Supersymmetric fermions on a graph of seven sites and ten bonds

Spinless fermions may not occupy both ends of a bond, and the bonds are 1–2, 1–3, 2–3, 3–4, 4–5, 4–6, 4–7, 5–6, 5–7, 6–7. Pᵢ projects on the states with all neighbours of i empty, and H = Σᵢ λᵢ²Pᵢ + Σ λᵢλⱼ(Pᵢc†ᵢcⱼPⱼ + h.c.), the second sum over bonds. Find the lowest eigenvalue E₀, and the particle numbers N at which it occurs, for
  (a) λ = (1, 1, 3, 1, 1, 1, 3)
  (b) λ = (1, 1, 1, 1, 1, 1, 1)
  (c) λ = (3, 3, 3, 3, 1, 3, 3)
  (d) λ = (2, 2, 2, 3, 3, 3, 3)

(a) Q = Σ λᵢcᵢPᵢ has Q² = 0 and QQ† + Q†Q = H. So H ≥ 0, and Q pairs every state of positive energy with one of the other parity. Counting configurations by N gives Witten's index 1 − 7 + 11 = 5, so E₀ = 0. With kets listing the occupied sites, created in ascending order, Q|i⟩ = λᵢ|∅⟩ and
  Q|14⟩ = −|1⟩ + |4⟩; Q|15⟩ = −|1⟩ + |5⟩; Q|16⟩ = −|1⟩ + |6⟩; Q|17⟩ = −3|1⟩ + |7⟩; Q|24⟩ = −|2⟩ + |4⟩; Q|25⟩ = −|2⟩ + |5⟩; Q|26⟩ = −|2⟩ + |6⟩; Q|27⟩ = −3|2⟩ + |7⟩; Q|35⟩ = −|3⟩ + 3|5⟩; Q|36⟩ = −|3⟩ + 3|6⟩; Q|37⟩ = −3|3⟩ + 3|7⟩
On N = 1 to 2, Q has the ranks 1, 6, whatever the λ, as rescaling each ket by the product of its λᵢ shows. A sector has as many zero-energy states as configurations, minus the ranks of Q into it and out of it. At N = 2 the number of zero-energy states is 11 − 6 = 5, such as |14⟩ − |15⟩ − |24⟩ + |25⟩. On that state Q gives the coefficients −1 + 1 on |1⟩, 1 − 1 on |2⟩, 1 − 1 on |4⟩, −1 + 1 on |5⟩, and Q† finds no free site. All these sums vanish. So E₀ = 0, and it occurs only at N = 2.

(b) Now
  Q|14⟩ = −|1⟩ + |4⟩; Q|15⟩ = −|1⟩ + |5⟩; Q|16⟩ = −|1⟩ + |6⟩; Q|17⟩ = −|1⟩ + |7⟩; Q|24⟩ = −|2⟩ + |4⟩; Q|25⟩ = −|2⟩ + |5⟩; Q|26⟩ = −|2⟩ + |6⟩; Q|27⟩ = −|2⟩ + |7⟩; Q|35⟩ = −|3⟩ + |5⟩; Q|36⟩ = −|3⟩ + |6⟩; Q|37⟩ = −|3⟩ + |7⟩
On N = 1 to 2, Q has the ranks 1, 6. At N = 2 the number of zero-energy states is 11 − 6 = 5, such as |14⟩ − |15⟩ − |24⟩ + |25⟩. On that state Q gives the coefficients −1 + 1 on |1⟩, 1 − 1 on |2⟩, 1 − 1 on |4⟩, −1 + 1 on |5⟩, and Q† finds no free site. All these sums vanish. So E₀ = 0, and it occurs only at N = 2.

(c) Now
  Q|14⟩ = −3|1⟩ + 3|4⟩; Q|15⟩ = −|1⟩ + 3|5⟩; Q|16⟩ = −3|1⟩ + 3|6⟩; Q|17⟩ = −3|1⟩ + 3|7⟩; Q|24⟩ = −3|2⟩ + 3|4⟩; Q|25⟩ = −|2⟩ + 3|5⟩; Q|26⟩ = −3|2⟩ + 3|6⟩; Q|27⟩ = −3|2⟩ + 3|7⟩; Q|35⟩ = −|3⟩ + 3|5⟩; Q|36⟩ = −3|3⟩ + 3|6⟩; Q|37⟩ = −3|3⟩ + 3|7⟩
On N = 1 to 2, Q has the ranks 1, 6. At N = 2 the number of zero-energy states is 11 − 6 = 5, such as |14⟩ − |16⟩ − |24⟩ + |26⟩. On that state Q gives the coefficients −3 + 3 on |1⟩, 3 − 3 on |2⟩, 3 − 3 on |4⟩, −3 + 3 on |6⟩, and Q† finds no free site. All these sums vanish. So E₀ = 0, and it occurs only at N = 2.

(d) Now
  Q|14⟩ = −3|1⟩ + 2|4⟩; Q|15⟩ = −3|1⟩ + 2|5⟩; Q|16⟩ = −3|1⟩ + 2|6⟩; Q|17⟩ = −3|1⟩ + 2|7⟩; Q|24⟩ = −3|2⟩ + 2|4⟩; Q|25⟩ = −3|2⟩ + 2|5⟩; Q|26⟩ = −3|2⟩ + 2|6⟩; Q|27⟩ = −3|2⟩ + 2|7⟩; Q|35⟩ = −3|3⟩ + 2|5⟩; Q|36⟩ = −3|3⟩ + 2|6⟩; Q|37⟩ = −3|3⟩ + 2|7⟩
On N = 1 to 2, Q has the ranks 1, 6. At N = 2 the number of zero-energy states is 11 − 6 = 5, such as |14⟩ − |15⟩ − |24⟩ + |25⟩. On that state Q gives the coefficients −3 + 3 on |1⟩, 3 − 3 on |2⟩, 2 − 2 on |4⟩, −2 + 2 on |5⟩, and Q† finds no free site. All these sums vanish. So E₀ = 0, and it occurs only at N = 2.